Replacing the long-range repulsion in oxazole by a short-range lower bound

The molecule is C₃H₃NO, with the SMILES c1cocn1. Its five heavy atoms, numbered in that order, have one π orbital each, and the five bonds are 1–2–3–4–5 and 1–5. The Hamiltonian is H = −t Σ hᵢⱼ + Σ εᵢnᵢ + U Σ nᵢ↑nᵢ↓ + Σ Vᵢⱼ(nᵢ − zᵢ)(nⱼ − zⱼ), where hᵢⱼ = Σσ (c†ᵢσ cⱼσ + h.c.) hops along a bond. Here t = 2.4 eV and U = 8 eV. The site energy εᵢ is −10 eV on oxygen 3, −2 eV on nitrogen 5, and 0 elsewhere. The core charge zᵢ is 2 on atom 3, and 1 elsewhere. The geometry is idealized as flat, with bonds of 1.4 Å and regular rings. The last sum has each pair of atoms once. At r Å apart, Vᵢⱼ is the screened form U/(2√(1 + 0.6117r²)) rounded to 0.01 eV, which at the shortest distances gives 2.70 eV at 1.40 Å and 1.97 eV at 2.265 Å.

E₀ is the lowest energy of this finite Pariser–Parr–Pople model with six π electrons. How much of the repulsion can a short-range model keep, while staying below it as an operator?

Bounds are rounded outwards (lower ones down, upper ones up), and the uniform repulsion W is rounded down. Errors come from the printed numbers, and those marked ≤ are rounded up.

Up to one-body terms the repulsion is ½Σᵢⱼ Vᵢⱼnᵢnⱼ, with Vᵢᵢ = U. Its rows are:
atom 1: 8.00, 2.70, 1.97, 1.97, 2.70
atom 2: 2.70, 8.00, 2.70, 1.97, 1.97
atom 3: 1.97, 2.70, 8.00, 2.70, 1.97
atom 4: 1.97, 1.97, 2.70, 8.00, 2.70
atom 5: 2.70, 1.97, 1.97, 2.70, 8.00

Put xᵢ = nᵢ − ρᵢ, with ρ = (1.02, 1.04, 1.76, 0.95, 1.23) rounded from the density of H's numerical ground state, so that Σxᵢ = 0; all eigenvalues below are on such neutral vectors. If V − W is positive semidefinite on them, dropping ½x·(V − W)x can only lower the energy. This is Onsager's argument, and it leaves the repulsion W and a one-body potential. The simpler model's ground state, tried in the full H, also gives an upper bound. A uniform on-site W can be as large as V's least eigenvalue, 4.849 eV. With W = 4.84 eV, the dropped term's mean in H's numerical ground state is spread over V's eigenvectors as follows.

eigenvalue v | ⟨x²⟩ along it | ½(v − 4.84)⟨x²⟩
4.849 (2 modes together) | 1.0347 | 0.005
6.481 (2 modes together) | 0.5144 | 0.422

A small semidefinite program then chooses, for each of two ranges, a W that is positive semidefinite on neutral vectors and makes that mean nearly least, and V − W ⪰ 0 is checked exactly after rounding. The table has each entry where some W isn't 0.

atom or pair | V | W on-site | W up to one bond
1 | 8.00 | 4.76 | 6.03
2 | 8.00 | 5.03 | 6.03
3 | 8.00 | 4.58 | 6.03
4 | 8.00 | 5.04 | 6.03
5 | 8.00 | 4.74 | 6.03
1–2 | 2.70 | 0 | 0.73
1–5 | 2.70 | 0 | 0.73
2–3 | 2.70 | 0 | 0.73
3–4 | 2.70 | 0 | 0.73
4–5 | 2.70 | 0 | 0.73

Each interacting model's energy is certified by Cholesky factorization in every spin sector, in about 0.01 s. The best determinant found gives −21.9451 eV, which is 0.8687 eV above the last row's upper bound. Errors are measured from that bound, as shares of this correlation energy.

W | largest eigenvalue of V − W | dropped term's mean in H's state | Σ⟨nᵢ↑nᵢ↓⟩ in the simpler model | E₀ ≥ | E₀ ≤ | lower bound's error
none (Hartree) | 6.48 | 4.176 | 1.86 | −28.0037 | −21.7259 | 597%
uniform on-site | 1.64 | 0.427 | 1.62 | −23.2610 | −22.7919 | 51%
on-site | 1.79 | 0.419 | 1.61 | −23.2531 | −22.7921 | 51%
up to one bond | 0.00 | 0.000 | 1.59 | −22.8139 | −22.8138 | ≤0.02%
all of V | 0.00 | 0.000 | 1.59 | −22.8139 | −22.8138 | –

Cutting V off in the fluctuations x, while keeping the one-body potential, isn't safe. Taking U alone or U and the bonds' Vᵢⱼ as W leaves least eigenvalues of −3.15 and −3.19 eV in V − W, and gives energies of about −21.021 and −22.696 eV, both above E₀.